Counting the levels of the arctan-regularized Coulomb potential

In the continuum in three dimensions, H = −½∇² + V(r) in atomic units, with V(r) = −arctan(r)/r. For E = −0.02, −0.03 and −0.07, limit the number N(ℓ) of levels below E with angular momentum ℓ, and the total Σ(2ℓ + 1)N(ℓ).

Limits and their constants are rounded outwards to the digits shown (lower ones down, upper ones up), before being turned into whole counts. The tables' limits and the percentages come from the printed numbers.

In t = ln r, N(ℓ) counts the levels of −d²/dt² − q below −λ², where λ = ℓ + ½ and q = r²(E − V)/0.5. At E = −0.02, q = 2r arctan(r) − 0.04r², which peaks at r ≈ 39 and vanishes at 77.9. As q ≤ 59.69 ≤ 8.5², only ℓ ≤ 7 can count (Hardy). Each nodal interval needs its own share of ∫q₊^p dt, where q₊ = max(q, 0) (Bargmann for p = 1, otherwise Glaser–Martin–Grosse–Thirring):
∫q₊ dt ≈ 112.65, times 1/2, gives N ≤ 56.33/λ
∫q₊² dt ≈ 4608.0, times 3/16, gives N ≤ 864.0/λ³
∫q₊⁴ dt ≈ 1.1354×10⁷, times 945/8192, gives N ≤ 1310000/λ⁷
∫√q₊ dt ≈ 21.350, times 2/π, gives N ≤ 13.60, as V is monotonic (Calogero–Cohn)
Solvable wells in t, with y ∝ r^b, give both limits. Morse's c + A(2y − y²) has ⌈(√A − √(λ² − c))/|b| − ½⌉ levels. A negative count means none. Interval arithmetic proves:
(a) Aimed at ℓ = 0, y = r/39 allows q ≥ −1.91 + 61(2y − y²), so N ≥ ⌈7.310 − √(λ² + 1.91)⌉.
(b) Aimed at ℓ = 5, y = r/39 allows q ≤ 0.78 + 59(2y − y²), so N ≤ ⌈7.182 − √(λ² − 0.78)⌉ for λ² > 0.78.
(c) Aimed at ℓ = 0, y = r/43 allows q ≤ 64(2y − y²), so N ≤ ⌈7.500 − λ⌉.
The table has the three integral limits that depend on λ, which are to be rounded down, and the lettered ones, which are to be rounded up. Then come the range that all the limits prove, Calogero and Cohn's included, and the true N from a validated node count.
ℓ | p=1 | p=2 | p=4 | (a) | (b) | (c) | proved | N
0 | 112.7 | 6920 | 168000000 | 5.84 | none | 7.00 | 6–7 | 7
1 | 37.6 | 256 | 76700 | 5.27 | 5.97 | 6.00 | 6 | 6
2 | 22.6 | 55.3 | 2150 | 4.45 | 4.85 | 5.00 | 5 | 5
3 | 16.1 | 20.2 | 204 | 3.54 | 3.80 | 4.00 | 4 | 4
4 | 12.6 | 9.49 | 35.1 | 2.60 | 2.77 | 3.00 | 3 | 3
5 | 10.3 | 5.20 | 8.61 | 1.63 | 1.76 | 2.00 | 2 | 2
6 | 8.67 | 3.15 | 2.68 | 0.66 | 0.75 | 1.00 | 1 | 1
7 | 7.52 | 2.05 | 0.99 | −0.32 | −0.26 | 0.00 | 0 | 0
The total, 140, is bracketed by 6 + 18 + 25 + 28 + 27 + 22 + 13 = 139 and 7 + 18 + 25 + 28 + 27 + 22 + 13 = 140. For ℓ ≤ 7, Bargmann alone allows 872, and all the integrals 370. Numerically, as λ rises from ½, N drops at λ ≈ 0.55, 1.90, 3.04, 4.12, 5.16, 6.19 and 7.22. These have Σλ ≈ 28.18 and Σλ³ ≈ 856.0, which are 50% and 99% of their Lieb–Thirring limits, 56.33 and 864.0.

At E = −0.03, q = 2r arctan(r) − 0.06r², which peaks at r ≈ 26 and vanishes at 51.7. As q ≤ 39.13 ≤ 6.5², only ℓ ≤ 5 can count. The integrals are about 72.343, 1952.2, 2073600 and 16.821, so N ≤ 36.18/λ, 366.1/λ³, 239300/λ⁷ and 10.71.
(a) Aimed at ℓ = 0, y = r/26 allows q ≥ −2.06 + 41(2y − y²), so N ≥ ⌈5.903 − √(λ² + 2.06)⌉.
(b) Aimed at ℓ = 0, y = r/26 allows q ≤ 40(2y − y²), so N ≤ ⌈5.825 − λ⌉.
ℓ | p=1 | p=2 | p=4 | (a) | (b) | proved | N
0 | 72.4 | 2930 | 30700000 | 4.38 | 5.33 | 5–6 | 5
1 | 24.2 | 109 | 14100 | 3.82 | 4.33 | 4–5 | 4
2 | 14.5 | 23.5 | 393 | 3.02 | 3.33 | 4 | 4
3 | 10.4 | 8.54 | 37.2 | 2.12 | 2.33 | 3 | 3
4 | 8.04 | 4.02 | 6.41 | 1.17 | 1.33 | 2 | 2
5 | 6.58 | 2.21 | 1.58 | 0.21 | 0.33 | 1 | 1
The total, 87, is bracketed by 5 + 12 + 20 + 21 + 18 + 11 = 87 and 6 + 15 + 20 + 21 + 18 + 11 = 91.

At E = −0.07, q = 2r arctan(r) − 0.14r², which peaks at r ≈ 11 and vanishes at 21.8. As q ≤ 15.63 ≤ 4.5², only ℓ ≤ 3 can count. The integrals are about 27.055, 295.67, 50585 and 9.8570, so N ≤ 13.53/λ, 55.44/λ³, 5836/λ⁷ and 6.28.
(a) Aimed at ℓ = 0, y = r/11 allows q ≥ −1.78 + 17(2y − y²), so N ≥ ⌈3.623 − √(λ² + 1.78)⌉.
(b) Aimed at ℓ = 0, y = r/11 allows q ≤ 16(2y − y²), so N ≤ ⌈3.500 − λ⌉.
ℓ | p=1 | p=2 | p=4 | (a) | (b) | proved | N
0 | 27.1 | 444 | 748000 | 2.19 | 3.00 | 3 | 3
1 | 9.02 | 16.5 | 342 | 1.61 | 2.00 | 2 | 2
2 | 5.42 | 3.55 | 9.57 | 0.78 | 1.00 | 1 | 1
3 | 3.87 | 1.30 | 0.91 | −0.13 | 0.00 | 0 | 0
The total is exactly 3 + 6 + 5 = 14.